The π population of N3 in imidazol-2-one from density matrices under an energy cap

Imidazol-2-one, C₃H₄N₂O, is the planar ring NH–C(O)–NH–CH–CH, numbered 1 to 5 in that order, with O6 on C2. The ring atoms lie on a circle in the yz plane, with z pointing from its centre to C2 and numbers increasing from +z towards +y, and outside bonds are radial. Its bonds, and their symmetric copies, are N1–C2 = 1.39, N3–C4 = 1.39, C4–C5 = 1.36, C2–O6 = 1.22, N–H = 1.01 and C–H = 1.09 Å. Ĥ is the Coulomb Hamiltonian of 8 π electrons (36 more are frozen) in 6 orbitals: π₁² π₂² π₃² π₄² of Hartree–Fock (RHF) in cc-pVDZ, and the 2 virtual π combinations closest to the STO-3G space. Its rounded integrals define a finite-basis problem, not the continuum one. Energies are in mEh, with totals counted from E(RHF) = −299.720 Eh. The Fock levels are π₁ −631 (26% on C2), π₂ −471 (52% on O6), π₃ −459 (45% each on N1 and N3), π₄ −296 (27% each on C4 and C5), π₅ 296 (45% each on C4 and C5) and π₆ 319 (59% on C2). Percentages are uncertified weights of orbitals on atoms and, below, of vectors in excitations i → a of the RHF determinant (only the largest are listed).

ψ is the lowest of 57 ¹A₁ states (in C₂v), and A is the π population of N3, the number of electrons in its atomic orbital, averaged over its C₂v images. Operators are projected on these states. Atomic orbitals are the valence STO-3G functions, projected on the active orbitals and Löwdin-orthogonalized. Enclose ⟨A⟩ in ψ by semidefinite programs over the 204 elements of the one- and two-electron density matrices, given the electron number N, the spin S and an upper bound U on the energy. Bounds are rounded outwards. Widths are taken from the printed bounds; other table entries, intermediate steps and diagnostics use unrounded values.

The one-electron matrix of A has the rounded eigenvalues 0 (×4), 0.5 (×2). Filling the unrounded ones from either end with 4 pairs gives A₋ = 0 ≤ A ≤ A₊ = 2. Shell by shell, RHF gives 2×0.2347 (π₁) + 2×0.0348 (π₂) + 2×0.4475 (π₃) + 2×0.1370 (π₄) ≈ 1.708. Every state has ⟨O†O⟩ ≥ 0 for O ~ aa (D), a†a† (Q) and a†a (G), and ⟨O†O + OO†⟩ ≥ 0 for aaa (T1) and a†aa (T2). For O ~ a†a that keep its spin and spatial symmetry, the eigenstate ψ also obeys 7 Brillouin equations ⟨[Ĥ, O]⟩ = 0 (B) and, being the lowest, stability, ⟨[O†, [Ĥ, O]]⟩ ≥ 0 (St). So ⟨A⟩ lies between the extremes of A over all density matrices that pass these tests and have ⟨Ĥ⟩ ≤ U; no gap is needed. With U = −44.57, from full CI, verified dual solutions give these intervals, whose widths are in units of 0.00523, the distance from RHF's 1.70803 to the uncertified true 1.70280:
conditions | largest block | seconds | energy ≥ | ⟨A⟩ | width
D and occupations ≤ 2 | 13 | 0.20 | −2536 | [A₋, A₊] | 380
DQ | 13 | 0.27 | −68 | [1.48, 1.81] | 63
DQG | 20 | 0.49 | −46.6 | [1.653, 1.741] | 17
DQG + B | 20 | 0.53 | −46.6 | [1.679, 1.715] | 6.9
DQG + T1 + T2 | 112 | 6.9 | −44.596 | [1.6979, 1.7076] | 1.9
DQG + T1 + T2 + B | 112 | 6.7 | −44.596 | [1.7009, 1.7046] | 0.71

B removes 59% of the DQG width. It cannot raise the energy bound, since the relaxed set is closed under orbital rotations. T1 and T2 take the distance from that bound to U from 2.03 to 0.026, for which a square-root law predicts a width of 0.088×√(0.026/2.03) ≈ 0.010; it is 0.0097. Keeping occupations between 0 and 2, DQG + B gives [1.675, 1.716] without D, [1.59, 1.73] without Q and [1.56, 1.73] without G.

On states of this N and S, with the squares O†O sorted by O's spin, the DQG certificates read, with rounded multipliers, A − 1.653 ⪰ 0.0118(U − Ĥ) + squares, whose mean in ψ includes 36% from singlet Q, 29% from triplet G and 22% from singlet G; and 1.741 − A ⪰ 0.0107(U − Ĥ) + squares, whose mean in ψ includes 39% from singlet Q, 25% from singlet G and 21% from triplet G. DQG's extreme one-electron density matrices (uncertified) differ most in:
element | of A | at the minimum | in ψ | at the maximum
π₃–π₅ | 0.153 | −0.063 | −0.004 | 0.044
π₄–π₆ | 0.113 | −0.042 | 0.015 | 0.060
π₁–π₆ | 0.148 | −0.071 | −0.033 | 0.004
π₂–π₆ | 0.057 | 0.014 | 0.027 | 0.044
The minimum has |⟨[Ĥ, O]⟩| = 54 for the rotation of π₃ into π₅, and a violated doublet T2 condition, led by a†(π₆) a(π₅) a(π₄). The maximum has |⟨[Ĥ, O]⟩| = 52 for the rotation of π₃ into π₅, and a violated doublet T2 condition, led by a†(π₆) a(π₅) a(π₄).

Looser caps give these intervals, beside the extremes over genuine states under the same cap:
cap U | all ¹A₁ states (uncertified) | DQG | DQG + B | DQG + B + St
none | – | [A₋, A₊] | [0.24, 2.00] | [0.86, 1.83]
0 (RHF) | [1.47, 1.88] | [1.46, 1.89] | [1.58, 1.77] | [1.58, 1.76]
−43.5 (CISD) | [1.670, 1.735] | [1.64, 1.76] | [1.674, 1.718] | [1.674, 1.718]
−44.57 (full CI) | [1.6998, 1.7057] | [1.653, 1.741] | [1.679, 1.715] | [1.679, 1.715]

Under the RHF and CISD caps, DQG + B gives a narrower interval than perfect knowledge of which density matrices belong to states would. With no cap, B and St leave 48% of DQG's interval, and B alone 88%. The RHF value, 1.70803, is first excluded by DQG + T1 + T2, and DQG + T1 + T2 + B proves that correlation in this space lowers ⟨A⟩ by 0.0034 to 0.0072.